Rydberg blockade on a king's graph with vacancies (12 atoms), at detuning Δ = −1

12 atoms sit on a square grid of spacing 1 (dots are empty):
  1  2  3  .
  4  5  6  7
  8  .  9  .
 10 11  . 12
A radius of 1.6 blockades 23 pairs: 1–2, 1–4, 1–5, 2–3, 2–4, 2–5, 2–6, 3–5, 3–6, 3–7, 4–5, 4–8, 5–6, 5–8, 5–9, 6–7, 6–9, 7–9, 8–10, 8–11, 9–11, 9–12, 10–11. No such pair may be doubly excited. In units of half the Rabi frequency, H = −Σ σˣᵢ − Δk on the allowed configurations, where k counts excited atoms and Δ = −1. Bound the lowest energy E₀.

Bounds, including those on Hψ/ψ, ⟨k⟩ and the cliques' levels, are rounded outwards (lower ones down, upper ones up). Widths come from the printed bounds.

Keeping the blockade only inside the cliques {1,2,4,5}, {3,6,7}, {8,10,11}, {9,12} enlarges the space, which can only lower the energy. Each clique is then a superatom whose drive grows as √size, with lowest level −(−1 + √(1 + 4×4))/2 > −1.562, −(−1 + √(1 + 4×3))/2 > −1.303 and −(−1 + √(1 + 4×2))/2 = −1, so E₀ ≥ −1.562 − 2×1.303 − 1 = −5.168.

Off-diagonal elements are ≤ 0, so E₀ ≥ min Hψ/ψ for any ψ > 0 (Barta). The N(k) configurations with k excitations leave at most F(k) atoms free to be excited. Take ψ = 0.44ᵏ. Then Hψ/ψ (last column) is lowest for an excited set that leaves the most free:
k | N | such a set | its free atoms | F | −k/0.44 + k − 0.44F ≥
0 | 1 | {} | {1…12} | 12 | −5.28
1 | 12 | {12} | {1…8,10,11} | 10 | −5.68
2 | 43 | {7,12} | {1,2,4,5,8,10,11} | 7 | −5.63
3 | 56 | {7,10,12} | {1,2,4,5} | 4 | −5.58
4 | 23 | {1,3,8,9} | {} | 0 | −5.1
So this ψ gives E₀ ≥ −5.68. From above, ψ = 0.4ᵏ weights the rows by N×0.16ᵏ ≈ 1, 1.92, 1.10, 0.229, 0.0151. The unrounded weights give ⟨k⟩ ≥ 1.141, so E₀ ≤ −(−1 + 2/0.4)⟨k⟩ ≤ −4.56.

Now let ψ be any function of k. Barta gives E₀ ≥ −5.58 if every ratio r(k) = ψ(k+1)/ψ(k) has F(k)r(k) ≤ 5.58 + k − k/r(k−1). Rounding each down:
  r(0) = 5.58/12 → 0.465
  r(1) = (5.58 + 1 − 1/0.465)/10 → 0.442
  r(2) = (5.58 + 2 − 2/0.442)/7 → 0.436
  r(3) = (5.58 + 3 − 3/0.436)/4 → 0.424
and finally 5.58 + 4 − 4/0.424 ≈ 0.15 ≥ 0. This is a tridiagonal eigenproblem with squared off-diagonals (k+1)F(k) = 12, 20, 21, 16. Rayleigh's upper bound replaces F(k) by its mean (k+1)N(k+1)/N(k), giving 12, 2²×43/12 ≈ 14.3, 3²×56/43 ≈ 11.7, 4²×23/56 ≈ 6.57.

Or each excited atom brings its own factor:
atoms | neighbours | factor | true occupation ≈
12 | 12: {9} | 0.6 | 0.23
10 | 10: {8,11} | 0.43 | 0.14
1 | 1: {2,4,5} | 0.41 | 0.13
7 | 7: {3,6,9} | 0.47 | 0.13
11 | 11: {8,9,10} | 0.43 | 0.11
3 | 3: {2,5,6,7} | 0.45 | 0.10
4 | 4: {1,2,5,8} | 0.41 | 0.09
8 | 8: {4,5,10,11} | 0.43 | 0.08
2 | 2: {1,3,4,5,6} | 0.33 | 0.06
6 | 6: {2,3,5,7,9} | 0.37 | 0.07
9 | 9: {5,6,7,11,12} | 0.45 | 0.06
5 | 5: {1,2,3,4,6,8,9} | 0.33 | 0.04
Of the 135 configurations, none is worse than the first of these three:
  {3,4,9,10} excited, none free: 4 − 2/0.45 − 1/0.41 − 1/0.43 ≥ −5.210
  {1,3,9,10} excited, none free: 4 − 1/0.41 − 2/0.45 − 1/0.43 ≥ −5.210
  {1,3,8,9} excited, none free: 4 − 1/0.41 − 2/0.45 − 1/0.43 ≥ −5.210
So E₀ ≥ −5.210, against −5.68 with one factor.

Barta's and Rayleigh's bounds, each optimized separately, with parameters counted after symmetry and widths relative to the 4.6579 that driving provably gains:
  ψ(k), from the two tridiagonal eigenvalues (4 parameters): [−5.5713, −4.5754], 21%
  a factor per excited atom (12 parameters): [−5.1307, −4.6512], 10%
  × a function of k (15 parameters): [−4.8912, −4.6529], 5.1%
  × a factor per free atom (24 parameters): [−4.6876, −4.6577], 0.64%
  × pair factors at distance 2 in the blockade graph (43 parameters, 0.1 s): [−4.6727, −4.6578], 0.32%
  eigenvector (all 135 configurations): [−4.6580, −4.6579]

Elsewhere ψ(k) gives [−2.68, −2.43] at Δ = −4, [−7.43, −5.99] at Δ = 0, [−12.65, −10.76] at Δ = 2 and [−80.79, −80.32] at Δ = 20. For large Δ the ends approach −4Δ − 16/Δ and −4Δ − 6.57/Δ.